Stability against breakup of a biexciton with hole mass 2 and electron masses 3 and 1 in a plane

Four point charges move in a continuous plane, with H = Σ pᵢ²/2mᵢ + Σᵢ<ⱼ qᵢqⱼ/rᵢⱼ and ħ = 1. Particles 1 to 4 have charges −1, +1, +1, −1 and masses 3, 2, 2, 1. E is the bottom of the spectrum, at zero total momentum, with identical particles symmetric in space. Labels such as 12 name groups of particles. Is there a bound state, and by how much?

All bounds are rounded outwards (lower ones down, upper ones up), with T and the required −V rounded up. Percentages come from the printed numbers and, except the first trial function's, are rounded down.

By the HVZ theorem the continuum starts at the lowest breakup into two fragments. A trial energy proves binding only against lower bounds on those. A fragment with no attraction counts as 0, and a pair with attraction −g/r and ν = 1/mᵢ + 1/mⱼ has −2g²/ν. Triples are bounded below by a verified local energy (Barta) or by their pairs. Upper bounds come from Gaussians or from their own breakups. Rounded outwards:
12, 13: g = 1, ν = 5/6, energy −2.4
24, 34: g = 1, ν = 1.5, energy [−1.3334, −1.3333]
123: [−2.7020, −2.6795], at least 11% below its pair 12
124, 134: [−2.4128, −2.4032], at least 0.13% below its pair 12
234: [−1.5287, −1.5181], at least 13% below its pair 24

The breakups, up to symmetry, are:
fragments | their charges | energy
12 + 34 | 0, 0 | [−3.7334, −3.7333]
123 + 4 | +1, −1 | [−2.7020, −2.6795]
124 + 3 | −1, +1 | [−2.4128, −2.4032]
234 + 1 | +1, −1 | [−1.5287, −1.5181]
14 + 23 | −2, +2 | 0
The lowest is 12 + 34.

A first trial function is exp(−Σ aᵢⱼrᵢⱼ²), with a₁₂ = a₁₃ = 1.0, a₂₄ = a₃₄ = 0.29 and the rest zero. Its kinetic energy is Σaν ≈ (2 × 1.0 × 5/6 + 2 × 0.29 × 1.5) ≈ 2.54. Each ⟨1/r⟩ is √(2π/Ω), where Ω is the pair's resistance in a network of conductances aᵢⱼ: Ω₁₂ = Ω₁₃ = 0.8876, Ω₁₄ = 2.224, Ω₂₃ = 1.550, Ω₂₄ = Ω₃₄ = 2.112. The potential energy is −2 × 2.661 + 1.681 + 2.013 − 2 × 1.725 ≈ −5.08. The total, about −2.54, is 32% short of −3.7334.

Sums of such Gaussians, symmetrized and with every aᵢⱼ locally optimized as a random search adds terms, under a growing cap on their widths, give in ball arithmetic the upper bounds U. Margins are relative, and rounded down.
Gaussians | U | margin below −3.7334 | seconds
1 | −3.05 | −18.4% | 0.01
3 | −3.71 | −0.627% | 0.05
8 | −3.99 | 6.87% | 0.2
20 | −4.0748 | 9.14% | 0.6
60 | −4.0934 | 9.64% | 1.7
200 | −4.0950 | 9.68% | 8.1

U first passes −3.7334 with eight Gaussians. The system is bound, by at least 0.361. A separate splitting of H into triples gives E ≥ −4.745, so the binding energy is at most 1.02.

In the last trial state (⟨1/r⟩ is rounded so as to raise the energy, and ⟨r⟩ is uncertified):
pairs | qᵢqⱼ | ⟨1/r⟩ | ⟨r⟩ | ⟨r⟩ of the pair alone
12, 13 | −1 | 3.4977 | 0.646 | 0.417
14 | +1 | 1.5173 | 1.04 | –
23 | +1 | 1.6491 | 0.944 | –
24, 34 | −1 | 2.1803 | 0.900 | 0.750
Its potential energy is thus V ≤ −8.1896, and its kinetic energy is found to be T ≤ 3.1483/m₁ + 2.0785/m₂ + 2.0785/m₃ + 0.96710/m₄. For other masses the same state, best dilated, gives E ≤ −V²/(4T). That proves binding if it's below each breakup whose fragments don't have opposite charges, since a 1/r tail binds any that do. For example:
change | T | E ≤ | those breakups ≥ | verdict
m₁ × 0.8 | 4.3574 | −3.848 | −3.516 (12 + 34) | bound
m₁ × 1.25 | 3.8852 | −4.315 | −3.943 (12 + 34) | bound
m₂ × 0.8 | 4.3549 | −3.850 | −3.631 (13 + 24) | bound
m₂ × 1.25 | 3.8872 | −4.313 | −4.061 (12 + 34) | bound
m₄ × 0.8 | 4.3369 | −3.866 | −3.543 (12 + 34) | bound
m₄ × 1.25 | 3.9017 | −4.297 | −3.939 (12 + 34) | bound
m₂ and m₃ × 0.8 | 4.6147 | −3.633 | −3.318 (12 + 34) | bound
m₂ and m₃ × 1.25 | 3.6794 | −4.557 | −4.156 (12 + 34) | bound
At the original masses it's enough that −V ≥ 7.8202 > √(4 × 4.0951 × 3.7334). The repulsions add up to at most 3.167 and can only raise thresholds, so they could all be 11% stronger.